Casimir bounds for Fe₇Cr₂ as a polyhedron of 12 triangles and 1 quadrilateral

Sites 1, 2, 3, 4, 6, 7, 9 are Fe³⁺ (s = 5/2); sites 5, 8 are Cr³⁺ (s = 3/2). H = Σ J Sᵢ·Sⱼ over 20 bonds (model values, cm⁻¹):
J = 50 on 1–2, 1–4, 1–6, 2–3, 2–6, 2–9, 3–4, 3–9, 4–6, 4–9, 6–7, 7–9
J = −4 on 2–8, 4–5, 5–6, 5–7, 5–9, 6–8, 7–8, 8–9
Bound E₀, the lowest of its 4,478,976 energies, by splitting H into solvable pieces.

Bounds are rounded outwards (lower ones down, upper ones up). Gaps, the slack and its shares come from the printed numbers.

If H is a sum of pieces, E₀ is at least the sum of their lowest eigenvalues. S(A) sums the spins on the sites A, so S(A)² = Σ s(s+1) + 2Σ Sᵢ·Sⱼ. Two such spins of sizes a and b, coupled to c (written a ⊗ b → c), have S(A)·S(B) = [c(c+1) − a(a+1) − b(b+1)]/2. Images are under the 4 symmetries generated by (1 3)(6 9) and (2 4)(5 8).

Minimizing each bond, E₀ ≥ −12×50×(5/2)×(5/2 + 1) − 8×4×(3/2)×(5/2) = −5370. That would need S₂·S(1,3,6,9) = −4×8.75 = −35, below its minimum −27.5.

A star is a site with some of its neighbours. A linear program shares the couplings among stars:
  25 S₂·S(1,3,6,9) ≥ −25×(5/2)×(10 + 1) = −687.5; likewise S₄·S(1,3,6,9)
  25 S₆·S(1,2,4,7) ≥ −25×(5/2)×(10 + 1) = −687.5; likewise S₉·S(2,3,4,7)
  25 S₁·S(2,4,6) ≥ −25×(5/2)×(15/2 + 1) = −531.25; likewise S₃·S(2,4,9)
  25 S₇·S(6,9) ≥ −25×(5/2)×(5 + 1) = −375
  −4 S₂·S₈ ≥ −4×(5/2)×(3/2) = −15; likewise S₄·S₅
  −4 S₅·S₆ ≥ −4×(3/2)×(5/2) = −15; likewise S₅·S₉, S₆·S₈ and S₈·S₉
  −4 S₅·S₇ ≥ −4×(3/2)×(5/2) = −15; likewise S₇·S₈
Pairs in several pieces get their full J: 2×25 = 50 on 1–2, 1–6, 2–6, 6–7 (and pairs equivalent by symmetry). So E₀ ≥ −2×687.5 − 2×687.5 − 2×531.25 − 375 − 2×15 − 4×15 − 2×15 = −4307.5. No weights do better: ⟨Sᵢ·Sⱼ⟩ = −7.1875 on 1–2, 1–4, 2–3, 3–4; −6.875 on 1–6, 3–9; −6.5625 on 2–6, 2–9, 4–6, 4–9; 3.75 on 2–8, 4–5, 5–6, 5–7, 5–9, 6–8, 7–8, 8–9; −7.5 on 6–7, 7–9 obeys all such inequalities at this energy. But it makes S(1,2,6)² = 26.25 + 2×(−7.1875 − 6.875 − 6.5625) = −15, below its minimum 0.75.

Adding triangles:
  25 S₂·S(1,3,6,9) ≥ −25×(5/2)×(10 + 1) = −687.5; likewise S₄·S(1,3,6,9)
  12.5 S(1,2,6)² ≥ 12.5×(1/2)×(3/2) = 9.375; likewise S(1,4,6)², S(2,3,9)² and S(3,4,9)²
  50 S₇·S(6,9) ≥ −50×(5/2)×(5 + 1) = −750
  −4 S₂·S₈ ≥ −4×(5/2)×(3/2) = −15; likewise S₄·S₅
  −4 S₅·S₆ ≥ −4×(3/2)×(5/2) = −15; likewise S₅·S₉, S₆·S₈ and S₈·S₉
  −4 S₅·S₇ ≥ −4×(3/2)×(5/2) = −15; likewise S₇·S₈
Pairs in several pieces get their full J: 2×25 = 50 on 1–2, 1–6, 2–6 (and pairs equivalent by symmetry). Subtract the squares' s(s+1) terms, 150×8.75 = 1312.5. So E₀ ≥ −2×687.5 + 4×9.375 − 750 − 2×15 − 4×15 − 2×15 − 1312.5 = −3520. Bicliques such as S(6,9)·S(2,4,5,7,8) gain nothing.

S(A)², S(B)² and S(A)·S(B) commute, so mixed pieces are solvable too, bonded or not:
  3.7 S(2,4)·S(1,3,6,7,9) − 2 S(2,4)² + 1.4 S(1,3,6,7,9)² is least at 5 ⊗ 13/2 → 3/2: 3.7×(−37.5) − 2×30 + 1.4×48.75 = −130.5
  44.3 S₂·S(1,3,6,9) + 6.15 S(1,3,6,9)² is least at 5/2 ⊗ 9 → 13/2: 44.3×(−25) + 6.15×90 = −554 [2 images]
  −4 S₅·S(4,6,7,9) + S(4,6,7,9)² is least at 3/2 ⊗ 3 → 9/2: −4×4.5 + 12 = −6 [2 images]
  −27.4 S(1,6)·S(3,9) + 11.3 S(1,6)² + 11.3 S(3,9)² is least at 5 ⊗ 5 → 10: −27.4×25 + 11.3×30 + 11.3×30 = −7
  −2.8 S₇·S(1,2,4) + S(1,2,4)² is least at 5/2 ⊗ 7/2 → 6: −2.8×8.75 + 15.75 = −8.75 [2 images]
  43.2 S₇·S(6,9) − 2 S(6,9)² is least at 5/2 ⊗ 5 → 5/2: 43.2×(−15) − 2×30 = −708
  −0.1 S₂·S₇ ≥ −0.1×(5/2)×(5/2) = −0.625; likewise S₄·S₇
Pairs in several pieces get their full J: 44.3 + 3.7 + 2 = 50 on 1–2, 2–6; 2×12.3 + 2.8 − 27.4 = 0 on 1–3, 1–9; 22.6 + 2×12.3 + 2.8 = 50 on 1–6; 2.8 − 2.8 = 0 on 1–7; 2×2 − 4 = 0 on 2–4; 3.7 + 2 − 0.1 − 2×2.8 = 0 on 2–7; 43.2 + 2.8 + 2×2 = 50 on 6–7; 2×12.3 + 2.8 + 2×2 − 4 − 27.4 = 0 on 6–9 (and pairs equivalent by symmetry). Subtract the squares' s(s+1) terms, 107.4×8.75 = 939.75. So E₀ ≥ −130.5 − 2×554 − 2×6 − 7 − 2×8.75 − 708 − 2×0.625 − 939.75 = −2924.

Any state's mean energy bounds E₀ from above. A collinear state with 2, 4, 7 down frustrates 1–6, 2–8, 3–9, 4–5, 5–7, 7–8 and gives −10×312.5 − 4×15 + 4×15 + 2×312.5 = −2500. In a coupled state Sᵢ acts as gᵢS(A) (projection theorem), with g = 1 at first. Joining A to B adds the energy K times the product S(A)·S(B), where K = Σ J gᵢgⱼ over the bonds between them:
  Align S(1,3) to 5: g = 1/2.
  Align S(2,4) to 5: g = 1/2.
  Align S(6,9) to 5: g = 1/2.
  S₅ with S₈, 3/2 ⊗ 3/2 → 2: product (6 − 3.75 − 3.75)/2 = −0.75, K = 0, energy 0; g scales by 1/2 and 1/2.
  S(6,9) with S₇, 5 ⊗ 5/2 → 5/2: product (8.75 − 30 − 8.75)/2 = −15, K = 2×50×(1/2) = 50, energy −750; g scales by (30 − 15)/8.75 = 12/7 and −5/7.
  S(1,3) with S(5,8), 5 ⊗ 2 → 3: product (12 − 30 − 6)/2 = −12, K = 0, energy 0; g scales by (30 − 12)/12 = 3/2 and −1/2.
  S(1,3,5,8) with S(6,7,9), 3 ⊗ 5/2 → 11/2: product (35.75 − 12 − 8.75)/2 = 7.5, K = 2×50×(3/4)×(6/7) − 4×4×(−1/4)×(6/7) − 2×4×(−5/7)×(−1/4) = 464/7, energy 3480/7; g scales by (12 + 7.5)/35.75 = 6/11 and 5/11.
  S(1,3,5…9) with S(2,4), 11/2 ⊗ 5 → 1/2: product (0.75 − 35.75 − 30)/2 = −32.5, K = 4×50×(9/22)×(1/2) − 2×4×(−3/22)×(1/2) + 4×50×(30/77)×(1/2) = 6192/77, energy −201240/77.
So E₀ ≤ −750 + 3480/7 − 201240/77 = −31530/11, with S = 1/2.

method | certified E₀ | relative gap to −2873.8
20 bonds | ≥ −5370.0 | 87%
+ 207 stars | ≥ −4307.5 | 50%
+ 12 triangles | ≥ −3520.0 | 22%
+ 49 bicliques | ≥ −3520.0 | 22%
11 pieces as above | ≥ −2924.0 | 1.7%
best mixed pieces found (0.3 s) | ≥ −2922.7 | 1.7%
SDP, ⟨O†O⟩ ≥ 0 for O linear in the spins (16 moments, <0.1 s) | ≥ −3511.7 | 22%
SDP, O quadratic (234 moments, 0.1 s) | ≥ −2887.1 | 0.46%
collinear | ≤ −2500.0 | 13%
coupled | ≤ −2866.3 | 0.26%
matrix-product state (80 multiplets kept, S = 5/2, 2 s) | ≤ −2873.8 | 0

Uncertified ⟨Sᵢ·Sⱼ⟩, averaged over images, in the matrix-product state (coupled state in brackets): −6.61 (−6.65) on 1–2, 4.91 (4.82) on 1–6, −6.45 (−6.33) on 2–6, 1.60 (2.22) on 2–8, −0.73 (−1.61) on 5–6, 0.70 (1.34) on 5–7, −7.47 (−7.50) on 6–7. The last split's slack, −2873.8 + 2924 = 50.2, divides among its pieces by how far their means in that state (from unrounded correlations) exceed their minima:
piece | mean | minimum | share with images
44.3 S₂·S(1,3,6,9) + 6.15 S(1,3,6,9)² | −545.7 | −554 | 33%
−27.4 S(1,6)·S(3,9) + 11.3 S(1,6)² + 11.3 S(3,9)² | 4.9 | −7 | 24%
−4 S₅·S(4,6,7,9) + S(4,6,7,9)² | −0.4 | −6 | 22%
−2.8 S₇·S(1,2,4) + S(1,2,4)² | −6.4 | −8.75 | 9%
3.7 S(2,4)·S(1,3,6,7,9) − 2 S(2,4)² + 1.4 S(1,3,6,7,9)² | −127.4 | −130.5 | 6%
43.2 S₇·S(6,9) − 2 S(6,9)² | −705.4 | −708 | 5%
−0.1 S₂·S₇ | −0.56 | −0.625 | <0.5%
Rounding makes the shares total 99%.